A bulk donor with uniaxial chiral spin–orbit coupling

In effective atomic units, H = ½p² + 0.4(σ_xp_x + σ_yp_y) + ½σ_zp_z − 1/r, with Pauli matrices σ. Enclose E, the lowest level with J_z = L_z + σ_z/2 = 1/2, in the 3D continuum.

Bounds are rounded outwards (lower ones down, upper ones up), and each ε up to which W ≥ 0 is proved is rounded down. Gaps and percentages come from the printed numbers.

Without the attraction, H₀ has the lowest band ½p² − √((0.4p_x)² + (0.4p_y)² + (½p_z)²). Its minimum is at |p| = 0.5, where the energy is E₀ = −0.5²/2 = −0.125.

Absorbing the coupling into a matrix gauge field costs at most (0.16 + 0.16 + 0.25)/2, so the diamagnetic inequality gives E ≥ −0.5 − 0.285 = −0.785. Giving 0.33p² to the attraction puts its lowest level in this sector, n = 1, at −0.5/0.66. Then the band of H₀ − 0.33p² starts at −0.5²/0.68 = −25/68. Together, E ≥ −1.1253. From above, the trial function e^(−λr) with nℓ, m, spin = 1s, 0, ↑ has ⟨H⟩ = 0.5λ² − λ, and λ = 1 gives E ≤ −0.5.

To prove E ≥ ε, show that H − ε has no negative eigenvalue. For a share t of the kinetic energy, write H − ε = [t(p² + λ²)/2 − 1/r] + W. The bracket is diagonal in the Sturmians, which are Coulomb functions with the common exponent λ and ⟨1/r⟩ = 1, here times i^ℓ. Its entries are tλn − 1, with n = radial nodes + ℓ + 1, so only the first few are negative. If W ≥ 0, then W ≥ WP(PWP)⁻¹PW for any projector P (Aronszajn), and with P on a few Sturmians that leaves a finite matrix. For one function φ, with w = ⟨s, Wφ⟩ on each Sturmian s, the determinant changes sign, so that one negative eigenvalue is lifted, if ⟨φ, Wφ⟩ + Σw²/(tλn − 1) < 0. Sturmians left out of a table have w = 0.

Take t = 0.59, λ = 1.3 and ε = −0.804. Then the band of H₀ − 0.295p² starts at −0.5²/0.82 = −25/82. That is at least ε + tλ²/2 = −0.30545, so W ≥ 0. For the single Sturmian φ with nℓ, m, spin = 1s, 0, ↑,
  Wφ = [0.533/r − 0.041 + 0.4(σ_xp_x + σ_yp_y) + ½σ_zp_z]φ.
The table has each operator's element between s and φ at λ = 1. By scaling, w is their sum with the weights −0.041/1.3 ≈ −0.031538, 0.4 and 0.5, plus 0.533 for s = φ.
s (nℓ, m, spin) | overlap | σ_xp_x + σ_yp_y | σ_zp_z | w | tλn − 1 | w²/(tλn − 1)
1s, 0, ↑ | 1 | 0 | 0 | 0.5015 | −0.233 | −1.079
2s, 0, ↑ | −√2/2 | 0 | 0 | 0.02230 | 0.534 | 9.3e-4
2p, 1, ↓ | 0 | −1 | 0 | −0.4000 | 0.534 | 0.2996
2p, 0, ↑ | 0 | 0 | √2/2 | 0.3536 | 0.534 | 0.2341
The last column and ⟨φ, Wφ⟩ = 0.5015 add up to −0.043 < 0. That lifts the bracket's only negative entry, so E ≥ −0.804.

A mixture φ = Σ c·s does better, at t = 0.59, λ = 1.2 and ε = −0.733. Then the band of H₀ − 0.295p² starts at −0.5²/0.82 = −25/82. That covers ε + tλ²/2 = −0.3082. With ⟨X⟩ for ⟨s, Xφ⟩ at λ = 1.2,
  w = ⟨s, Wφ⟩ = 0.492·n·c + 0.013⟨1⟩ + 0.4⟨σ_xp_x + σ_yp_y⟩ + 0.5⟨σ_zp_z⟩.
s (nℓ, m, spin) | c | ⟨1⟩ | ⟨σ_xp_x + σ_yp_y⟩ | ⟨σ_zp_z⟩ | w | tλn − 1 | w²/(tλn − 1)
1s, 0, ↑ | 20 | 16.667 | −6.0000 | −3.5355 | 5.8889 | −0.292 | −118.76
2s, 0, ↑ | 0 | −10.764 | 0 | 0 | −0.13993 | 0.416 | 0.0471
2p, 1, ↓ | 6 | 10.0000 | −20.5774 | 0 | −2.1970 | 0.416 | 11.603
2p, 0, ↑ | −5 | −8.33333 | 0 | 14.5504 | 2.2469 | 0.416 | 12.136
3s, 0, ↑ | −1 | −2.50000 | 3.46410 | 2.04124 | 0.89776 | 1.124 | 0.717
3p, 1, ↓ | 0 | −5.0000 | 0 | 0 | −0.065000 | 1.124 | 0.00376
3p, 0, ↑ | 0 | 4.1667 | 0 | 0 | 0.054167 | 1.124 | 0.00261
3d, 1, ↓ | 0 | 0 | 7.07107 | −6.00000 | −0.17157 | 1.124 | 0.0262
3d, 0, ↑ | 0 | 0 | 4.8990 | −5.7735 | −0.92715 | 1.124 | 0.765
4s, 0, ↑ | 0 | 1.4434 | 0 | 0 | 0.018764 | 1.832 | 1.92e-4
4p, 1, ↓ | 0 | 0 | 1.82574 | 0 | 0.73030 | 1.832 | 0.291
4p, 0, ↑ | 0 | 0 | 0 | −1.2910 | −0.64550 | 1.832 | 0.227
Here Σ cw = 92.46 and the last column sums to −92.94. Their total is negative, so E ≥ −0.733.

Now P takes all Sturmians with n ≤ N. The upper bound is Rayleigh–Ritz's in the same shells, with its own λ, and both are checked in interval arithmetic.
N | functions | λ | t | lower | upper | gap/binding | seconds, given λ
1 | 1 | 1.3 | 0.584 | −0.798 | −0.50 | 0.49 | 0.009
2 | 4 | 1.2 | 0.59 | −0.7348 | −0.7233 | 0.019 | 0.007
3 | 9 | 1.2 | 0.59 | −0.73050 | −0.72945 | 0.0017 | 0.008
5 | 25 | 1.2 | 0.59 | −0.73020989 | −0.7302068 | 5.1e-6 | 0.009
7 | 49 | 1.2 | 0.59 | −0.7302091117 | −0.7302091036 | 1.3e-8 | 0.01
The binding energy obeys 0.6052091036 ≤ E₀ − E ≤ 0.6052091117, and relative gaps use its lower end. The earlier lower bounds fall short of the best upper one by 9.1% (diamagnetic inequality), 65% (shared kinetic energy), 12% (one-function projection) and 0.46% (mixture).

Perturbation theory from −1/2 adds −0.285 (ℓ = 1) at second order. Its total, −0.7850, is below the best lower bound by 9.1% of the binding energy.

At N = 3 and λ = 1.2, a small t leaves more Sturmians with tλn < 1, and a large t makes W ≥ 0 fail sooner:
t | 1/(tλ) | W ≥ 0 is proved up to ε = | lower
0.06 | 13.9 | −0.1762 | none found
0.1 | 8.33 | −0.2109 | none found
0.3 | 2.78 | −0.3946 | −0.7347
0.59 | 1.41 | −0.7297 | −0.73050
0.79 | 1.05 | −1.1641 | −1.165

The best Ritz function's moments (uncertified), with the first trial's in brackets, are ⟨1/r⟩ ≈ 1.06 (1.00), ⟨r⟩ ≈ 1.39 (1.50), ⟨σ_xp_x + σ_yp_y⟩ ≈ −0.528 (0), ⟨σ_zp_z⟩ ≈ −0.376 (0) and ⟨σ_z⟩ ≈ 0.755 (1.00). The weights of ℓ = 0, 1 and 2 are 0.7655, 0.2325 and 0.0017, with the rest at higher ℓ.

Varying a factor on the coupling:
factor | E₀ | binding at least | at most
0.3 | −0.01125 | 0.51361 | 0.51362
0.7 | −0.06125 | 0.56126 | 0.56127
1 | −0.125 | 0.60520 | 0.60521
1.4 | −0.245 | 0.66366 | 0.66371

The sector's lowest level of H + g(σ_xp_x + σ_yp_y) is concave in g, and its slope is the mean ⟨σ_xp_x + σ_yp_y⟩. So the chords between lower bounds at ±g and E ≤ −0.7302091036 enclose that mean.
g | lower at g | lower at −g | mean ≥ | ≤
0.1 | −0.7894088186 | −0.6840341023 | −0.60 | −0.46
0.01 | −0.7355497734 | −0.7249989199 | −0.535 | −0.521
0.001 | −0.7307373135 | −0.7296822149 | −0.5283 | −0.5268